Lowest level of a ridge on a quantum well with 250 meV barriers

In this cross-section the outer rectangles reach to infinity. The inner column is 5 nm wide, and the inner rows, from the top, 6 and 4 nm high.

  1    2    3
  4   [5]   6
 [7]  [8]  [9]
 10   11   12

Brackets mark the well material, with V = 0 and effective mass m = 0.067. Elsewhere V = 250 meV and m = 0.092. Bound the lowest level E of −∇·c∇ + V in the plane, where c = (38.1/m) meV·nm², and its binding energy below the continuum of the quantum wells. Where is the coarse lower bound's slack?

Bounds, including those on the binding energy, are rounded outwards (lower ones down, upper ones up). Gaps and binding energies come from the printed bounds.

In meV and nm, c = 568.7 in the well and 414.1 outside. Motion along any one column or row costs at least that line's one-dimensional lowest level ε.

line | well widths | ε ≥
column 1, 4, 7, 10 | 4 nm | 96.2
column 2, 5, 8, 11 | 10 nm | 30.5
column 3, 6, 9, 12 | 4 nm | 96.2
row 1, 2, 3 | no well | 250
row 4, 5, 6 | 5 nm | 75.8
row 7, 8, 9 | unbounded | 0
row 10, 11, 12 | no well | 250

The outermost lines put the continuum's edge between 96.292 and 96.293. With ε as the potential along the other axis, and the smaller c throughout, the adiabatic bound is E ≥ 66.5 by columns and 61.8 by rows. Hard walls around a 5×10 nm rectangle give E ≤ 568.7×π²/20 ≤ 280.7, too high to show binding.

Hersch's method gives each shared border its own number p, and adds p∫ψ² over that border to the energy on one side and −p∫ψ² on the other, which changes nothing in total. Each rectangle then separates into intervals with these Robin coefficients at their ends (c∂ψ/∂n + pψ = 0), and E is at least the lowest rectangle's level. The table gives each interval's two coefficients and its ground state, with rounded constants and coordinates measured within the rectangle, and adds up the exact levels, each rounded down.

rectangle | x ends: ground state | y ends: ground state | level ≥
1 | (open, −240): exp(0.580x) | (−120, open): exp(−0.290y) | 250 − 139.1 − 34.8 = 76.1
2 | (240, 240): cos(0.391x − 0.98) | (−310, open): exp(−0.749y) | 250 + 63.2 − 232.1 = 81.1
3 | (−240, open): exp(−0.580x) | (−120, open): exp(−0.290y) | 250 − 139.1 − 34.8 = 76.1
4 | (open, −195): exp(0.471x) | (−180, 120): cosh(0.436(6−y) + 0.80) | 250 − 91.9 − 78.6 = 79.5
5 | (195, 195): cos(0.325x − 0.81) | (−25, 310): sin(0.169(6−y) + 0.30) | 60.0 + 16.2 = 76.2
6 | (−195, open): exp(−0.471x) | (−180, 120): cosh(0.436(6−y) + 0.80) | 250 − 91.9 − 78.6 = 79.5
7 | (open, −75): exp(0.132x) | (265, 180): cos(0.389y − 0.87) | −9.9 + 86.2 = 76.3
8 | (75, 75): cos(0.218x − 0.54) | (275, 25): sin(0.293y + 0.55) | 26.9 + 48.9 = 75.8
9 | (−75, open): exp(−0.132x) | (265, 180): cos(0.389y − 0.87) | −9.9 + 86.2 = 76.3
10 | (open, −40): exp(0.0966x) | (open, −265): exp(0.640y) | 250 − 3.9 − 169.6 = 76.5
11 | (40, 40): cos(0.189x − 0.47) | (open, −275): exp(0.664y) | 250 + 14.7 − 182.7 = 82.0
12 | (−40, open): exp(−0.0966x) | (open, −265): exp(0.640y) | 250 − 3.9 − 169.6 = 76.5

Hence E ≥ 75.8, set by rectangle 8. Subdividing tightens this. Each row below uses the optimal p on its grid for the lower bound, and Rayleigh–Ritz with piecewise biquadratic functions for the upper one. Those end in exponential tails.

parts per inner side | per open side | numbers p | lower | upper | gap/binding | time
1 | 1 | 17 | 76.59 | 84.77 | 49% | 9 ms
2 | 2 | 82 | 78.72 | 79.94 | 7.2% | 20 ms
4 | 4 | 356 | 79.22 | 79.49 | 1.6% | 50 ms
8 | 8 | 1480 | 79.393 | 79.460 | 0.40% | 0.2 s
16 | 17 | 6484 | 79.440 | 79.457 | 0.10% | 1.2 s

It binds by 16.835 to 16.853 meV (the table divides by the first), where the adiabatic bound allows 29.8 and the certificate 20.5.

With undivided rectangles, the best p makes all 12 levels equal, and their Lagrange multipliers act as probabilities. On the best trial state the 12 inequalities have a total slack of 79.457 − 76.59 ≈ 2.9. The shares, uncertified, are:

rectangle | multiplier | trial probability | slack
8 | 26.5% | 30.2% | 6.5%
5 | 28.4% | 27.1% | 9.2%
7, 9 (each) | 16.3% | 14.6% | 10.4%
4, 6 (each) | 3.5% | 3.9% | 30.4%
11 | 1.8% | 2.2% | <0.1%
10, 12 (each) | 1.6% | 1.4% | 0.5%
2 | 0.5% | 0.5% | 0.3%
1, 3 (each) | <0.1% | 0.1% | 0.7%